Exactly solvable pieces for the spin-1/2 Heisenberg model on the pendant-spin octahedral lattice, J = (1, 1)

Spins 1/2 sit on the infinite octahedral lattice with one extra site hanging from every site. Its 3D cell has six sites (A1 to A3, B1 to B3), and A2(−1,0,0) is A2 shifted by (−1,0,0) cells. Each cell's 15 bonds form two symmetry classes:
class 1, J₁ = 1: A1–A2, A1–A2(−1,0,0), A1–A2(0,0,1), A1–A2(−1,0,1), A1–A3, A1–A3(−1,0,0), A1–A3(0,1,0), A1–A3(−1,1,0), A2–A3, A2–A3(0,1,0), A2–A3(0,0,−1), A2–A3(0,1,−1) (making a connected net)
class 2, J₂ = 1: A1–B1, A2–B2, A3–B3 (to the pendant sites, making dimers)
H = Σ J Sᵢ·Sⱼ counts each bond once, with ħ = 1. Bound the ground-state energy per site, e.

Decimal bounds are rounded outwards (lower ones down, upper ones up). Gaps and percentages come from the printed numbers.

Let cₖ be the mean of ⟨S·S⟩ over class k. The classes have 2 and 1/2 bonds per site, so e = 2c₁ + (1/2)c₂. An operator inequality on a small piece, averaged over its symmetry copies, constrains c₁ and c₂ in any state. Minimizing e under such constraints gives a lower bound. A piece's sites are numbered as listed, and a sum of spins shares its letter with its quantum number.

Single bonds allow −3/4 ≤ c₁, c₂ ≤ 1/4, so e ≥ −15/8, with the optimum c = (−3/4, −3/4).

Stars.
(a) On the four-arm star {A1, A2, A3, B1, A2(−1,0,0)}, K = S₂+S₃+S₄+S₅ and T = S₁+K give S₁·K = (1/2)T(T+1) − (1/2)K(K+1) − 3/8, with minimum −3/2 at (K, T) = (2, 3/2) (next −1 at (1, 1/2), then 0 at (0, 1/2)). Its bonds 1–2, 1–3, 1–5 (class 1) and 1–4 (class 2) give 3c₁ + c₂ ≥ −3/2, which the last optimum's −3 violates.
(b) On the nine-arm star {A1, A2, A3, B1, A2(−1,0,0), A2(0,0,1), A3(−1,0,0), A3(0,1,0), A2(−1,0,1), A3(−1,1,0)}, K = S₂+…+S₁₀ and T = S₁+K give S₁·K = (1/2)T(T+1) − (1/2)K(K+1) − 3/8, with minimum −11/4 at (K, T) = (9/2, 4) (next −9/4 at (7/2, 3), then −7/4 at (5/2, 2)). Its bonds 1–2, 1–3, 1–5, 1–6, 1–7, 1–8, 1–9, 1–10 (class 1) and 1–4 (class 2) give 8c₁ + c₂ ≥ −11/4, which the last optimum's −27/4 violates.
By (a) and (b), e = (2/5)(3c₁ + c₂) + (1/10)(8c₁ + c₂) ≥ −3/5 − 11/40 = −7/8, now at c = (−1/4, −3/4).

Simplices.
(c) On the triangle {A1, A2, A3}, T = S₁+S₂+S₃ gives S₁·S₂ + S₁·S₃ + S₂·S₃ = (1/2)T(T+1) − 9/8, with minimum −3/4 at T = 1/2 (next 3/4 at 3/2). Its three bonds of class 1 give 3c₁ ≥ −3/4, which the last optimum's −3/4 just meets.
They gain nothing, as c = (−1/4, −3/4) still satisfies the one inequality kept for these pieces.

Complete multipartite pieces gain nothing, as c = (−1/4, −3/4) still satisfies the one inequality kept for these pieces: 8c₁ ≥ −2, from equal weights on the square pyramid {A1, A2, A2(0,0,1), A3, A3(0,1,0)}.

Pieces with weighted inner bonds.
(d) On the 5-site piece {A1, B1, A3, A2, A2(0,0,1)}, K = S₄+S₅, L = S₃+K, M = S₂+L and T = S₁+M give 3S₁·M + S₃·K = (3/2)T(T+1) − (3/2)M(M+1) + (1/2)L(L+1) − (1/2)K(K+1) − 3/2, with minimum −4 at (K, L, M, T) = (1, 1/2, 1, 1/2) and (1, 3/2, 2, 3/2) (next −3 at (0, 1/2, 1, 1/2)). Its bonds 1–3, 1–4, 1–5, 3–4, 3–5 (class 1) and 1–2 (class 2), counted with their weights, give 11c₁ + 3c₂ ≥ −4, which the last optimum's −5 violates.
(e) On the four-triangle windmill {A1, A2, A3(0,1,0), A3, A2(0,0,1), A2(−1,0,0), A3(−1,1,0), A3(−1,0,0), A2(−1,0,1)}, K = S₂+S₃, L = S₄+S₅, M = S₆+S₇, N = S₈+S₉, P = K+L+M+N and T = S₁+P give 2S₁·P + S₈·S₉ + S₆·S₇ + S₄·S₅ + S₂·S₃ = T(T+1) − P(P+1) + (1/2)N(N+1) + (1/2)M(M+1) + (1/2)L(L+1) + (1/2)K(K+1) − 15/4, with minimum −4 at (K, L, M, N, P, T) = (0, 0, 0, 1, 1, 1/2), (0, 0, 1, 1, 2, 3/2), (0, 1, 1, 1, 3, 5/2) and (1, 1, 1, 1, 4, 7/2) (next −3), up to swapping like groups of sites. Its twelve bonds of class 1, counted with their weights, give 20c₁ ≥ −4, which the last optimum's −5 violates.
By (d) and (e), e = (1/6)(11c₁ + 3c₂) + (1/120)(20c₁) ≥ −2/3 − 1/30 = −7/10, now at c = (−1/5, −3/5).

Trial states give upper bounds.
Point the spins in a plane, with A1 at 0°, A2 at 120°, A3 at 240°, B1 at 180°, B2 at 300°, B3 at 60° in every cell. Then c₁ = (1/4)cos 120° and c₂ = (1/4)cos 180°, so e ≤ −3/8 = −0.375.
Put A3, B1 and B2 down and A1, A2 and B3 up in every cell. Then 8 of 12 and 3 of 3 bonds are antiparallel, so c = (−1/12, −1/4) and e ≤ −7/24 < −0.2916.
On each antiparallel bond, with i up and j down, now apply exp(−2iθ SˣᵢSʸⱼ), and write s = sin θ, u = cos θ. These gates commute, and a partner of spin S shortens a site's mean spin by u^(2S). Summing 2S over a site's partners gives m = 5 (A1, A2), 9 (A3) and 1 (B1, B2, B3). With g = uᵐ⁻¹, a gated bond's ⟨S·S⟩ is multiplied by gᵢgⱼ + s(gᵢ + gⱼ), and any other's by u^(2S) for each partner that its ends don't share:
  c₁ = (1/12)u⁶ − (1/6)u¹² − (1/6)su⁴ − (1/6)su⁸
  c₂ = −(1/6)u⁴ − (1/12)u⁸ − (1/4)s − (1/6)su⁴ − (1/12)su⁸
At s = 0.22, c ≈ (−0.1152, −0.3225) and e ≤ −0.3916.
Or isolate the bonds {A1, B1}, {A2, B2} and {A3, B3}, repeated in every cell. Rotation-averaged ground states make all other bonds vanish. So e ≤ (−3 × 3/4)/6 = −3/8 = −0.375.

Each row keeps the pieces above it, except in the last column. Gaps run from the exact fractions above to the −0.3916 of the gated state, relative to its magnitude.
pieces added | inequalities kept for these pieces (the strongest for each left side) | e ≥ | gap | e ≥ from these and single bonds
single bonds | 4 | −1.8750 | 379% | −1.8750
stars | 5 | −0.8750 | 123% | −0.8750
simplices | 1 | −0.8750 | 123% | −0.8750
complete multipartite pieces | 1 | −0.8750 | 123% | −0.8750
pieces with weighted inner bonds | 8 | −0.7000 | 79% | −0.7000
The last column also rests on:
  for simplices, e = (1/2)c₂ + (2/3)(3c₁) ≥ −3/8 − 1/2 = −7/8
  for complete multipartite pieces, e = (1/2)c₂ + (1/4)(8c₁) ≥ −3/8 − 1/2 = −7/8
Of the inequalities kept in all rows together, nine aren't printed above, as no bound in the table needs them.

So −0.7000 ≤ e ≤ −0.3916. The gated state leaves slack 1.7653 in (d) and 1.6960 in (e). Multiplied by 1/6 and 1/120, that is 95% and 5% of the gap of 0.3084. With e ≤ −0.3916, single bonds and the lettered inequalities force −0.200 ≤ c₁ ≤ −0.008; c₂ ≤ 0.017.

Varying J₂ alone also uses:
  5c₁ + 2c₂ ≥ −9/4, from weights 2 (1–2, 1–3, 1–4) and 1 (3–4) on the tailed triangle {A1, B1, A2, A3}
The bound is then a broken line:
J₂ | optimal c | e ≥
0 to 12/11 | (−1/5, −3/5) | −2/5 − (3/10)J₂
12/11 to 8/5 | (−5/28, −19/28) | −5/14 − (19/56)J₂
8/5 to 2 | (−3/20, −3/4) | −3/10 − (3/8)J₂